Stability against breakup of charges (+4, −2, −3, +1) of masses (∞, 2, 2, 1) in a plane

Four point charges move in a continuous plane, with H = Σ pᵢ²/2mᵢ + Σᵢ<ⱼ qᵢqⱼ/rᵢⱼ and ħ = 1. Particles 1 to 4 have charges +4, −2, −3, +1 and masses ∞, 2, 2, 1. E is the bottom of the spectrum. Labels such as 12 name groups of particles. Is there a bound state, and by how much?

All bounds are rounded outwards (lower ones down, upper ones up). Percentages come from the printed numbers and, except the first trial function's, are rounded down.

By the HVZ theorem the continuum starts at the lowest breakup into two fragments. A trial energy proves binding only against lower bounds on those. A fragment with no attraction counts as 0, and a pair with attraction −g/r and ν = 1/mᵢ + 1/mⱼ has −2g²/ν. Triples are bounded below by a verified local energy (Barta) or by their pairs. Upper bounds come from Gaussians or from their own breakups. Rounded outwards:
12: g = 8, ν = 0.5, energy −256
13: g = 12, ν = 0.5, energy −576
24: g = 2, ν = 1.5, energy [−5.34, −5.33]
34: g = 3, ν = 1.5, energy −12
123: [−619.39, −616.40], at least 7.0% below its pair 13
124: [−256.47, −256.00], not shown to be below its pair 12
134: [−576.91, −576.00], not shown to be below its pair 13
234: [−12.03, −12.00], not shown to be below its pair 34

The breakups are:
fragments | their charges | energy
123 + 4 | −1, +1 | [−619.39, −616.40]
13 + 24 | +1, −1 | [−581.34, −581.33]
134 + 2 | +2, −2 | [−576.91, −576.00]
12 + 34 | +2, −2 | −268
124 + 3 | +3, −3 | [−256.47, −256.00]
234 + 1 | −4, +4 | [−12.03, −12.00]
14 + 23 | +5, −5 | 0
The lowest is 123 + 4. If the lowest breakup has oppositely charged fragments, their 1/r tail binds them. Here every breakup is of that type. So the system is bound whatever a trial function gives.

A first trial function is exp(−Σ aᵢⱼrᵢⱼ²), with a₁₂ = 34, a₁₃ = 900, a₂₄ = 0.53, a₃₄ = 0.43 and the rest zero. Its kinetic energy is Σaν ≈ (34 × 0.5 + 900 × 0.5 + 0.53 × 1.5 + 0.43 × 1.5) ≈ 468. Each ⟨1/r⟩ is √(2π/Ω), where Ω is the pair's resistance in a network of conductances aᵢⱼ: Ω₁₂ = 0.02921, Ω₁₃ = 0.001111, Ω₁₄ = 1.051, Ω₂₃ = 0.03030, Ω₂₄ = 1.048, Ω₃₄ = 1.051. The potential energy is −8 × 14.67 − 12 × 75.20 + 4 × 2.445 + 6 × 14.40 − 2 × 2.449 − 3 × 2.445 ≈ −936. The total, about −468, is 24% short of −619.39.

Sums of such Gaussians, with every aᵢⱼ locally optimized as a random search adds terms, under a growing cap on their widths, give in ball arithmetic the upper bounds U. Margins are relative, and rounded down.
Gaussians | U | margin below −619.39 | below −616.40 (no proof) | seconds
1 | −467 | −24.7% | −24.3% | 0.01
3 | −583 | −5.88% | −5.42% | 0.05
8 | −610 | −1.52% | −1.04% | 0.2
20 | −617.39 | −0.323% | 0.160% | 0.6
60 | −618.27 | −0.181% | 0.303% | 1.8
200 | −618.40 | −0.160% | 0.324% | 7.7
With one Gaussian, this search's gain over the function above is lost in the rounding.

The system is bound, as argued above. But U doesn't get below −619.39, so no least binding energy is proved. A separate splitting of H into triples gives E ≥ −623.9, so the binding energy is at most 7.50.

In the last trial state (⟨1/r⟩ is rounded so as to raise the energy, and ⟨r⟩ is uncertified):
pairs | qᵢqⱼ | ⟨1/r⟩ | ⟨r⟩ | ⟨r⟩ of the pair alone
12 | −8 | 35.947 | 0.0641 | 0.0313
13 | −12 | 91.498 | 0.0224 | 0.0208
14 | +4 | 3.6770 | 0.511 | –
23 | +6 | 25.456 | 0.0713 | –
24 | −2 | 3.7854 | 0.514 | 0.375
34 | −3 | 3.7096 | 0.512 | 0.250